Weighted clusters for the spin-1/2 J–Q model on a modulated dice lattice, J = (1, 0.5), Q = 0.5

Spins 1/2 sit on an infinite dice lattice with a periodic pattern of couplings. Its 2D cell has nine sites (A, B1, B2, C1 to C6), and C1(0,−1) is C1 shifted by (0,−1) cells. Each cell's 18 bonds form two symmetry classes:
class 1, J₁ = 1: A–C1(0,−1), A–C2, A–C3, A–C4(0,−1), A–C5, A–C6 (making six-arm stars)
class 2, J₂ = 0.5: B1–C1, B1–C2, B1–C3, B1–C4, B1–C5(1,0), B1–C6(1,0), B2–C1(−1,0), B2–C2(−1,1), B2–C3, B2–C4, B2–C5, B2–C6(0,1) (making a connected net)
H = Σ J Sᵢ·Sⱼ − Q Σ R counts each bond once, with Q = 0.5 and ħ = 1. Each cell has a term R on the rings A–C1(0,−1)–B1(0,−1)–C4(0,−1), A–C1(0,−1)–B2(1,−1)–C2, A–C2–B1–C3, A–C3–B2–C5, A–C4(0,−1)–B2(0,−1)–C6 and A–C5–B1(−1,0)–C6. On a ring 1–2–3–4, R = Π₁₂Π₃₄ + Π₁₄Π₂₃, with the singlet projector Πᵢⱼ = 1/4 − Sᵢ·Sⱼ. Bound the ground-state energy per site, e.

Bounds are rounded outwards (lower ones down, upper ones up). Unless stated otherwise, gaps and percentages come from the printed numbers.

Let c₁, c₂ be the means of ⟨S·S⟩ over each class and r that of ⟨R⟩ over the rings. Then e = (2/3)c₁ + (2/3)c₂ − (1/3)r. One bond has S·S = −3/4, 1/4 at total spin 0, 1, with levels −0.75, 0.25 in class 1; −0.375, 0.125 in class 2. R lies between 0 and 3/2. Term by term, e ≥ −(4/3) × 0.75 − (4/3) × 0.375 = −1.5000.

Any state bounds e from above. These repeat a unit along the given cell vectors, perhaps with commuting or disjoint gates on top, so that interval arithmetic can evaluate them on the infinite lattice.
optimized unit | repeated by | e ≤
nine unentangled spins | (1,0) (0,1) | −0.5 + 10⁻⁶
one 16-site and one 11-site cluster | (1,1) (1,−2) | −0.6160
one 16-site and one 11-site cluster joined by six 4-site gates | (1,1) (1,−2) | −0.6473

For Anderson's cluster bound, spread one cell's total couplings, 6 for c₁, 6 for c₂ and −3 for r, over the matching terms in a cluster, to make an operator W. Averaged over its symmetry copies, ⟨W⟩ = 9e in the ground state, so e ≥ λ/9 for its lowest eigenvalue λ. The weights can be tuned, and other terms added with weights that cancel over equivalent places, since neither changes that average. These are six of 50 clusters tried with tuned weights, each the best trade-off of bound and simplicity in its size range, except V, picked as a weaker contrast:
I, C1 with its three neighbours and two further sites: C1, A(0,1), B1, B2(1,0), C4, C2(0,1)
II, C1 with its three neighbours and four further sites: C1, A(0,1), B1, B2(1,0), C5(1,0), C5(0,1), C4, C2(0,1)
III, a class-1 bond with its seven neighbours and two further sites: A, C1(0,−1), C5, B1(0,−1), B2(1,−1), C5(1,−1), C2, C4(0,−1), C3, C6, A(1,−1)
IV, C1 with its three neighbours and nine further sites: C1, A(0,1), B1, B2(1,0), C5(1,0), C5(0,1), C4, C2(0,1), A(1,0), C3(1,0), C6(1,0), C3(0,1), C6(0,1)
V, A with its six neighbours and six further sites: A, C2, C3, C5, C6, C1(0,−1), C4(0,−1), B1, B2, B1(−1,0), B1(0,−1), B2(0,−1), B2(1,−1)
VI, C1 with its three neighbours and ten further sites: C1, A(0,1), B1, B2(1,0), C5(1,0), C5(0,1), C4, C2(0,1), C3, C6(1,1), C3(0,1), C6(0,1), C2, C4(1,0)

The table has certified lower bounds on e, with the number of free weights in brackets. The gap is from a row's best bound to the best trial state's energy, relative to 0.6056, that state's depth below the infinite-temperature energy −1/24.
cluster | sites | bonds by class | equal weights | tuned weights | added pair terms | added four-site terms | gap | seconds
I | 6 | 3+4 | −1.0128 | −0.8983 (2) | none free | −0.8982 (3) | 41% | 0.1
II | 8 | 4+6 | −0.8781 | −0.8304 (4) | −0.8290 (5) | −0.8280 (7) | 30% | 0.2
III | 11 | 7+6 | −0.8645 | −0.7757 (6) | −0.7538 (16) | −0.7468 (120) | 16% | 20
IV | 13 | 9+8 | −0.7794 | −0.7286 (9) | −0.7150 (24) | not run | 11% | 3
V | 13 | 6+12 | −0.7724 | none free | none free | none free | 21% | 0.3
VI | 14 | 6+10 | −0.7695 | −0.7098 (7) | −0.6941 (28) | not run | 7.7% | 5
On VI, tuned weights close 49% of the gap from −0.7695 and added pair terms 13%.

Number the sites of VI from 1 to 14. Each row's terms share its weight evenly.
for | terms | equal weight | mean in a ground state of that W | tuned weight
c₁ | 1–2 | 1 | −0.515 | −0.3
c₁ | 2–6 | 1 | −0.180 | 1.7
c₁ | 2–7, 2–8 | 2 | −0.299 | 1.2
c₁ | 2–11, 2–12 | 2 | −0.180 | 3.4
c₂ | 1–3, 1–4 | 1.2 | −0.303 | 0.3
c₂ | 3–5, 4–5 | 1.2 | −0.214 | 2.1
c₂ | 3–7, 4–8 | 1.2 | −0.560 | 0
c₂ | 3–9, 4–10 | 1.2 | −0.208 | 1.8
c₂ | 3–13, 4–14 | 1.2 | −0.208 | 1.8
r | 2–1–3–7, 2–1–4–8 | −3 | 1.160 | −3
Equal weights let c₂ be −0.560 on 3–7 but −0.208 on the equivalent 3–9. Tuning gives these two terms the weights 0 and 0.90, and both means become −0.338 in a mixture of the tuned W's lowest states. For total Sᶻ = 2, 3, 4, 5, 6, W's lowest levels are −6.3879, −6.3879, −6.3879, −3.8646, −0.7938, and no other sector goes below the least of them. With these rounded weights, interval Cholesky factorization proves W ≥ −6.3879, so e ≥ −0.7098.

That optimum still tells apart operators that the lattice makes equivalent. Added terms equalize the sets (a), (b) and (c) in turn, each the best of up to four tried, using seven of the 21 further free weights.
set | added terms | mean just before its turn | weight
(a) | S·S on 1–11, 1–12 | 0.202 | −2.274
(a) | S·S on 6–7, 6–8 | 0.229 | 1.163
(a) | S·S on 7–8 | 0.212 | 0.582
(a) | S·S on 11–12 | 0.250 | 0.529
(b) | S·S on 1–6 | 0.196 | −1.146
(b) | S·S on 7–11, 8–12 | 0.227 | 1.146
(c) | S·S on 1–7, 1–8 | 0.223 | −2.619
(c) | S·S on 6–11, 6–12 | 0.235 | 0.94
(c) | S·S on 7–12, 8–11 | 0.226 | 0.906
(c) | S·S on 9–13, 10–14 | 0.250 | 0.773
The ten earlier weights are now −0.2, 1.716, 1.05, 3.434, 1.673, 1.795, −0.876, 1.704, 1.704, −3. With this rounding, W ≥ −6.2814, so e ≥ −0.6980, a gain of 0.0118. With unrounded weights, the three steps bring 65%, 11% and 24% of the gain. The table's −0.6941 comes from a separate certificate, with all 28 free weights tuned to seven decimals.

The best lower bound is the table's entry for VI with added pair terms, whose certificate isn't printed. So −0.6941 ≤ e ≤ −0.6473, which is 0.1473 to 0.1941 below the unentangled state's −0.5. Diagonalizing 18 sites with periods (1,0) (1,−2) gives an uncertified −0.6713.
uncertified mean | optimum of cluster VI | best trial state | difference × coefficient in e
c₁ | −0.3166 | −0.3208 | −0.0028
c₂ | −0.3330 | −0.3020 | 0.0207
r | 0.7829 | 0.6965 | 0.0288
The last column adds up to 0.0467, which differs from cluster VI's gap of 0.0468 owing to rounding.

Retuning cluster IV, without added terms, at other values of Q gives these bounds, beside its uncertified means:
Q | e ≥ | c₁ | c₂ | r
−0.1 | −0.4085 | −0.33 | −0.36 | 0.75
0.1 | −0.5115 | −0.32 | −0.36 | 0.79
0.3 | −0.6189 | −0.32 | −0.36 | 0.82
0.7 | −0.8398 | −0.32 | −0.36 | 0.84
0.9 | −0.9519 | −0.31 | −0.35 | 0.84
1.3 | −1.1777 | −0.31 | −0.35 | 0.85
Used as a trial state at another Q, the original ground state has energy e + (−(2/3)r)(Q − 0.5), which can't be below that row's bound. Since e ≤ −0.6473, Q = 1.3 gives r ≤ (−1.1777 + 0.6473)/(−8/15) ≤ 0.995 and Q = −0.1 gives r ≥ (−0.4085 + 0.6473)/0.4 ≥ 0.597.